The ground-state spin of Fe₇ as a vertex-sharing double cubane

All 7 sites are Fe³⁺ (s = 5/2). H = Σ J Sᵢ·Sⱼ over 12 bonds (model values, cm⁻¹):
J = 60 on 1–2, 1–4, 2–3, 2–4, 3–4, 4–5, 4–6, 5–7, 6–7
J = 20 on 1–3, 4–7, 5–6
Without diagonalizing, which total spin from 1/2 to 35/2 has the least energy E(S)? M is the total Sᶻ.

Bounds are rounded outwards (lower ones down, upper ones up). Differences and the percentage come from the printed bounds.

Lieb–Mattis fails on the loop 1–2–3–1, with its 3 antiferromagnetic bonds. A best collinear state turns 2, 4, 7 down and frustrates 1–3, 2–4, 4–7, 5–6, for an energy −3750 + 2×750 = −2250 and |M| = 5/2.

S(A) sums the spins on the sites A, and a ⊗ b → c gives the sizes of two spins and of their sum. In a coupled state Sᵢ acts as gᵢS(A) (projection theorem), with g = 1 at first. Joining A to B adds the energy K times the product S(A)·S(B), where K = Σ J gᵢgⱼ over the bonds between them:
  Align S(1,3) to 5: g = 1/2, inner bonds 20×6.25 = 125.
  Align S(5,6) to 5: g = 1/2, inner bonds 20×6.25 = 125.
  S(5,6) with S₇, 5 ⊗ 5/2 → 5/2: product (8.75 − 30 − 8.75)/2 = −15, K = 2×60×(1/2) = 60, energy −900; g scales by (30 − 15)/8.75 = 12/7 and −5/7.
  S(1,3) with S₂, 5 ⊗ 5/2 → 5/2: product (8.75 − 30 − 8.75)/2 = −15, K = 2×60×(1/2) = 60, energy −900; g scales by (30 − 15)/8.75 = 12/7 and −5/7.
  S(1,2,3) with S(5,6,7), 5/2 ⊗ 5/2 → 5: product (30 − 8.75 − 8.75)/2 = 6.25, K = 0, energy 0; g scales by 1/2 and 1/2.
  S(1,2,3,5,6,7) with S₄, 5 ⊗ 5/2 → 5/2: product (8.75 − 30 − 8.75)/2 = −15, K = 4×60×(3/7) + 60×(−5/14) + 20×(−5/14) = 520/7, energy −7800/7.
So min E ≤ 2×125 − 2×900 − 7800/7 = −18650/7, with S = 5/2. A matrix-product state certifies E(5/2) ≤ −2681. Any sector with a lower bound above that is out.

Split H − 120M into solvable pieces, whose minima add up to a lower bound. M′ is a piece's own M:
  −40 S₁·S₃ is least at 5/2 ⊗ 5/2 → 5: 40×(−6.25) = −250
  35 S₄·S(5,6) is least at 5/2 ⊗ 5 → 5/2: 35×(−15) = −525
  35 S₇·S(5,6) − 120M′ is least at 5/2 ⊗ 5 → 5/2: 35×(−15) − 120×(5/2) = −825
  30 S(1,2,3,4)² − 120M′ is least at spin 1: 30×2 − 120×1 = −60
  10 S(4,5,6,7)² is least at spin 0: 10×0 = 0
  5 S(4,7)·S(5,6) is least at 5 ⊗ 5 → 0: 5×(−30) = −150
Bonds in several pieces get their full J: 60 − 40 = 20 on 1–3; 35 + 20 + 5 = 60 on 4–5, 5–7. The pieces' fields total 120 on every site. Subtract the squares' s(s+1) terms, 1400. The sum is −250 − 525 − 825 − 60 − 150 − 1400 = −3210, so at M = S, E(S) ≥ −3210 + 120S. That reaches −2681 at S ≈ 4.41, and excludes S ≥ 9/2.

A moment bound minimizes ⟨H⟩ requiring only ⟨O†O⟩ ≥ 0 for spin polynomials O of a given degree (at degree 3, scalars and vectors on connected sites), and that S² acts as S(S+1) in the moments used. Optimality adds two facts about a sector's lowest state: ⟨[H, Sᵢ·Sⱼ×Sₖ]⟩ = 0, and ⟨[O, [H, O]]⟩ ≥ 0 for O = Σ c Sᵢ·Sⱼ. Certified bounds on E(S) (costs are for S = 5/2), with a dash where one wasn't run:
S | multiplets | degree 1 (12 moments, <0.1 s) ≥ | degree 2 (111, <0.1 s) ≥ | + optimality (111, <0.1 s) ≥ | + degree 3 (459, 0.8 s) ≥ | trial ≤
1/2 | 1050 | −2724.8 | −2343.5 | – | – | –
3/2 | 1974 | −2942.6 | −2513.0 | −2512.8 | −2512.1 | −2512.0
5/2 | 2666 | −3150.1 | −2681.6 | −2681.4 | −2681.1 | −2681.0
7/2 | 3060 | −3119.4 | −2619.7 | −2619.4 | −2617.6 | −2617.5
9/2 | 3150 | −3028.0 | −2499.6 | – | – | –
The spins not listed are already excluded.

Degree 1 removes none; degree 2 removes S = 1/2, 3/2 and 7/2. E(5/2) is enclosed to 0.1 cm⁻¹ (0.0037% of 2681). So the ground state has S = 5/2, as the collinear state suggests. The lowest level of another spin lies between −2617.6 + 2681 = 63.4 and −2617.5 + 2681.1 = 63.6 cm⁻¹ higher.

Uncertified mean ⟨Sᶻᵢ⟩ at M = S = 5/2 in the last relaxation (trial state in brackets): 1.87 (1.87) on {1,3}, −1.56 (−1.56) on {2}, −1.78 (−1.78) on {4}, 1.88 (1.88) on {5,6}, −1.66 (−1.66) on {7}.